A two-dimensional donor in a disc with a magnetic field: hypervirial bounds

In effective atomic units, H = ½(−i∇ + A)² − 1/r acts in the 2D continuum region r < 10, with ψ = 0 at r = 10. The vector potential A_φ = 0.025r describes a uniform field B = 0.05. States go as e^(imφ). Use moments of the density to locate E, the second level with m = −2, and its force on the wall at r = R = 10, meaning −∂E/∂R at fixed potential. Levels are counted within that sector.

Bounds, including intermediate ones, are rounded outwards (lower ones down, upper ones up). Gaps come from the printed numbers.

Here ½(m/r + A_φ)² = 2/r² − 0.05 + 0.0003125r². With r = 10x and e = 200E, u = √r × (radial function) obeys −u″ + Qu = eu, where Q = (15/4)/x² − 20/x − 10 + (25/4)x². Let ∫u² dx = 1 and w = u′(1)². For g(0) = 0, the commutator with g∂ + ∂g gives ⟨Dg⟩ = g(1)w, where Dg = ½g‴ + 2(e − Q)g′ − Q′g. So
  g = x: w = 2e + 20⟨1/x⟩ + 20 − 25⟨x²⟩
  g = x²: w = 4e⟨x⟩ − (15/2)⟨1/x⟩ + 60 + 40⟨x⟩ − (75/2)⟨x³⟩
  g = x³: w = 6e⟨x²⟩ − 12 + 100⟨x⟩ + 60⟨x²⟩ − 50⟨x⁴⟩
  g = x⁴: w = 8e⟨x³⟩ − (21/2)⟨x⟩ + 140⟨x²⟩ + 80⟨x³⟩ − (125/2)⟨x⁵⟩
  g = x⁵: w = 10e⟨x⁴⟩ + 180⟨x³⟩ + 100⟨x⁴⟩ − 75⟨x⁶⟩
  g = x⁶: w = 12e⟨x⁵⟩ + (45/2)⟨x³⟩ + 220⟨x⁴⟩ + 120⟨x⁵⟩ − (175/2)⟨x⁷⟩
  g = x⁷: w = 14e⟨x⁶⟩ + 60⟨x⁴⟩ + 260⟨x⁵⟩ + 140⟨x⁶⟩ − 100⟨x⁸⟩
  g = x⁸: w = 16e⟨x⁷⟩ + (231/2)⟨x⁵⟩ + 300⟨x⁶⟩ + 160⟨x⁷⟩ − (225/2)⟨x⁹⟩
If Dg > 0 inside and g(1) ≤ 0, the two sides have opposite signs, so no level has that e. Dg is linear in e, so checking two energies excludes all between. The windows below are placed knowing the levels, from local-energy bounds.

g = 4x + 10x² − 549x³ + 2880x⁴ − 6299x⁵ + 6878x⁶ − 3725x⁷ + 801x⁸ has g(1) = 0 and
  x·Dg = e(8x + 40x² − 3294x³ + 23040x⁴ − 62990x⁵ + 82536x⁶ − 52150x⁷ + 12816x⁸) + 5 + 7268x − 84740x² + 370160x³ − 749040x⁴ + 687210x⁵ − (461249/2)x⁶ + 191225x⁷ − 473665x⁸ + 372500x⁹ − (180225/2)x¹⁰.
At e = −10 that is 5 + 7188x − 85140x² + 403100x³ − 979440x⁴ + 1317110x⁵ − (2111969/2)x⁶ + 712725x⁷ − 601825x⁸ + 372500x⁹ − (180225/2)x¹⁰, which stays above 0.89 on 0 < x < 1, coming closest near x = 0.55.
At e = −3 that is 5 + 7244x − 84860x² + 380042x³ − 818160x⁴ + 876180x⁵ − (956465/2)x⁶ + 347675x⁷ − 512113x⁸ + 372500x⁹ − (180225/2)x¹⁰, which stays above 1 on 0 < x < 1, coming closest near x = 0.70.
This excludes −10 ≤ e ≤ −3.

g = x − 5x² + 146x³ − 1468x⁴ + 5336x⁵ − 8733x⁶ + 6037x⁷ − 2046x⁹ + 732x¹⁰ has g(1) = 0 and
  x·Dg = e(2x − 20x² + 876x³ − 11744x⁴ + 53360x⁵ − 104796x⁶ + 84518x⁷ − 36828x⁹ + 14640x¹⁰) + 115/2 − 2032x + 29814x² − 196785x³ + 646735x⁴ − 1032740x⁵ + 613410x⁶ + 52148x⁷ + (565215/2)x⁸ − 693820x⁹ + 146400x¹⁰ + 255750x¹¹ − 100650x¹².
At e = 1 that is 115/2 − 2030x + 29794x² − 195909x³ + 634991x⁴ − 979380x⁵ + 508614x⁶ + 136666x⁷ + (565215/2)x⁸ − 730648x⁹ + 161040x¹⁰ + 255750x¹¹ − 100650x¹², which stays above 2.1 on 0 < x < 1, coming closest near x = 0.65.
At e = 6 that is 115/2 − 2020x + 29694x² − 191529x³ + 576271x⁴ − 712580x⁵ − 15366x⁶ + 559256x⁷ + (565215/2)x⁸ − 914788x⁹ + 234240x¹⁰ + 255750x¹¹ − 100650x¹², which stays above 1 on 0 < x < 1, coming closest near x = 0.28.
This excludes 1 ≤ e ≤ 6.

Local-energy bounds show that the second level is the only one between e = 6 and 47, with the next Δ ≈ 58.5 higher. For each degree of g, linear programs extend chains of excluded windows inwards from those two values until the steps become small, each aimed part of the way to the known level and checked exactly. On what is left, any g with g(1) = 1 puts w between the extremes of Dg.
degree | new windows | e ≥ | e ≤ | gap/Δ | w ≥ | w ≤ | seconds
4 | 0 | 6 | 47 | 0.70 | – | – | 0.05
6 | 0 | 6 | 47 | 0.70 | – | – | 0.07
8 | 0 | 6 | 47 | 0.70 | – | – | 0.1
10 | 5 | 13 | 47 | 0.58 | – | – | 0.2
12 | 18 | 16.9 | 18.4 | 0.026 | 91.9 | 95.0 | 0.7
14 | 11 | 17.640 | 17.709 | 0.0012 | 93.46 | 93.61 | 0.7
16 | 12 | 17.6713 | 17.6782 | 1.2e-4 | 93.530 | 93.545 | 0.9
The best of these give 0.088356 ≤ E ≤ 0.088391, and the force w/(2R³) = w/2000 lies between 0.0467650 and 0.0467725.

The eigenfunction has e ≈ 17.68, ⟨1/x⟩ ≈ 2.3637, ⟨x⟩ ≈ 0.55232 and ⟨x²⟩ ≈ 0.36344 (uncertified), so the first relation reads w ≈ 35.36 + 47.27 + 20.00 − 9.09 ≈ 93.5.